Band minimum with Raman-type spin–orbit coupling, in a rectangular lattice with plane group p2gg

A spin-½ particle in the infinite plane has H = p² + p₁σy + 0.4 σz + V, where p₁ and p₂ are the components of −i∇ along ∇x and across it (on the side of ∇y), and

V = 0.8 C₁ − 0.4 C₂ − 0.4 C₃
C₁ = cos x cos y
C₂ = cos 2y
C₃ = sin x sin 2y

The coordinates are the phases bᵢ·r of the cell's reciprocal basis, so ∇² = ∂x² + 0.75∂y², with energies in units of ħ²b₁²/2m. Reciprocal vectors G = (h, j) have integer entries, and |G|² = h² + 0.75j². Bound its least energy E₁ over all Bloch vectors.

Bounds are rounded outwards (lower ones down, upper ones up), and squared distances are rounded up. Percentages come from the printed numbers.

Term by term V ≥ −(0.8×1 + 0.4×1 + 0.4×1) = −1.6, and subdividing the cell proves V ≥ v = −1.21. First bound E₀, the least energy of p² + V, whose eigenfunction is positive and so fully symmetric.

function | t = p² | mean square
f₁ = 1 | 0 | 1
f₂ = cos x cos y | 1.75 | 1/4
f₃ = cos 2y | 3 | 1/2
f₄ = cos 2x | 4 | 1/2
f₅ = sin x sin 2y | 4 | 1/4
f₆ = sin 2x sin y | 4.75 | 1/4
f₇ = cos 2x cos 2y | 7 | 1/4
f₈ = cos x cos 3y | 7.75 | 1/4
f₉ = sin 2x sin 3y | 10.75 | 1/4

C₁f₁ = f₂
C₂f₁ = f₃
C₃f₁ = f₅
Vf₁ = 0.8 f₂ − 0.4 f₃ − 0.4 f₅
C₁f₂ = (1/4) f₁ + (1/4) f₃ + (1/4) f₄ + (1/4) f₇
C₂f₂ = (1/2) f₂ + (1/2) f₈
C₃f₂ = (1/4) f₆ + (1/4) f₉
Vf₂ = 0.2 f₁ − 0.2 f₂ + 0.2 f₃ + 0.2 f₄ − 0.1 f₆ + 0.2 f₇ − 0.2 f₈ − 0.1 f₉

Orthogonal to f₁ and f₂, p² + V ≥ t + v ≥ 3 − 1.21 = 1.79. So E = −0.173 is a lower bound if the Schur complement of p² + V − E on f₁ and f₂ is nonnegative. Each other function lowers that by at most the product of its couplings over t + v − E, which leaves [[a, b], [b, c]], with
a = 0.173 − 0.08/1.963 − 0.04/2.963 ≥ 0.1187
c = 0.43075 − 0.02/1.963 − 0.02/2.963 − 0.0025/3.713 − 0.01/5.963 − 0.01/6.713 − 0.0025/9.713 ≥ 0.4097
|b| = |0.2 + 0.04/1.963| ≤ 0.2204
As a > 0 and ac ≥ b², E₀ ≥ −0.173. From above, f₁ + u f₂ has energy (0.4 u + 0.3875 u²)/(1 + 0.25 u²), and u = −0.49 gives E₀ ≤ −0.097. More functions give −0.1463 ≤ E₀ ≤ −0.1462.

Without V the least energy is min [p² − √(p² + 0.16)] = −0.41, so E₁ ≥ −1.620. Multiplying the minimizing spinor plane wave by that eigenfunction gives E₁ ≤ E₀ − 0.41 ≤ −0.556. Completing squares, H = (p₁ + 0.5σy)² + p₂² − 0.25 + 0.4σz + V. A gauge field, even a matrix one, can't bring the kinetic energy below that of the spinor's modulus, so this diamagnetic inequality gives E₁ ≥ E₀ − 0.25 − 0.4 ≥ −0.797. Or give a share s of p² to the spin terms and the rest to V, and add the two parts' least energies. These rows include the best of s = 0.1, 0.2, …, 0.9:

s | spin part ≥ | lattice part ≥ | E₁ ≥
0.4 | −0.689 | −0.250 | −0.939
0.6 | −0.513 | −0.361 | −0.874
0.8 | −0.441 | −0.568 | −1.009

V's symmetries, with the spin turned to match and time reversed for each reflection, leave 1/4 of the zone, a quadrilateral with corners Γ = (0, 0), Y = (0, 1/2), X = (1/2, 0) and S = (1/2, 1/2). Keep 142 spinor waves, and use H ≥ p² − |p| − 1.61 on the rest, with |p| ≥ |G| − max |k|, in a Schur complement at energy 0.5, to get a lower matrix. Cut the domain into cells, and let μ be the lower matrix's least eigenvalue at k, which is at most the lowest band there. For any point c, μ − |k − c|² is concave in k, so its least value at the corners bounds the whole cell. With rounded entries, eight triangles give E₁ ≥ −0.599:

corners | μ there | c | squared distance to c | least difference
Γ, (0, 1/4), (1/4, 1/4) | −0.581, −0.551, −0.554 | (0.09, 0.09) | 0.015, 0.028, 0.045 | −0.599
Γ, (1/8, 0), (1/8, 1/8) | −0.581, −0.582, −0.574 | (0.07, 0.02) | 0.006, 0.004, 0.012 | −0.587
(0, 1/4), Y, (1/4, 1/4) | −0.551, −0.476, −0.554 | (0.13, 0.25) | 0.017, 0.064, 0.015 | −0.569
(1/8, 0), (1/4, 0), (1/8, 1/8) | −0.582, −0.584, −0.574 | (0.2, 0.02) | 0.006, 0.003, 0.014 | −0.588
(1/8, 1/8), (1/4, 0), (1/4, 1/4) | −0.574, −0.584, −0.554 | (0.21, 0.05) | 0.012, 0.004, 0.032 | −0.588
(1/4, 0), X, (1/4, 1/4) | −0.584, −0.563, −0.554 | (0.33, 0.05) | 0.009, 0.031, 0.037 | −0.594
(1/4, 1/4), Y, S | −0.554, −0.476, −0.500 | (0.27, 0.37) | 0.012, 0.086, 0.066 | −0.566
(1/4, 1/4), X, S | −0.554, −0.563, −0.500 | (0.42, 0.17) | 0.034, 0.029, 0.089 | −0.592

Ritz's value at about (0.246, 0), found by the bisection below, gives E₁ ≤ −0.583470. The slack is the distance to the best upper bound, as a share of E₀ − E₁ ≈ 0.437. Now bisect the worst cell repeatedly, each half keeping its parent's bound if that is better. Here the corner values and distances aren't rounded.

method | E₁ ≥ | slack | time
diamagnetic | −0.797 | 49% | –
sharing, s = 0.6 | −0.874 | 66% | –
two triangles | −0.655 | 16% | 37 ms
eight triangles | −0.596 | 2.9% | 0.2 s
30 triangles | −0.58404 | 0.13% | 0.9 s
120 triangles | −0.583474 | 0.00092% | 3.4 s

So −0.583474 ≤ E₁ ≤ −0.583470. At Γ the band is at least −0.5803, so the minimum isn't there. The spin terms gain between 1.06 and 1.07 times what they do without V. At other couplings:

spin–orbit terms times | E₀ − E₁ | without V | a near-best k
0.5 | [0.407, 0.408] | 0.400 | (0, 0)
1 | [0.437, 0.438] | 0.410 | (0.25, 0)
1.5 | [0.650, 0.651] | 0.634 | (0.30, 0)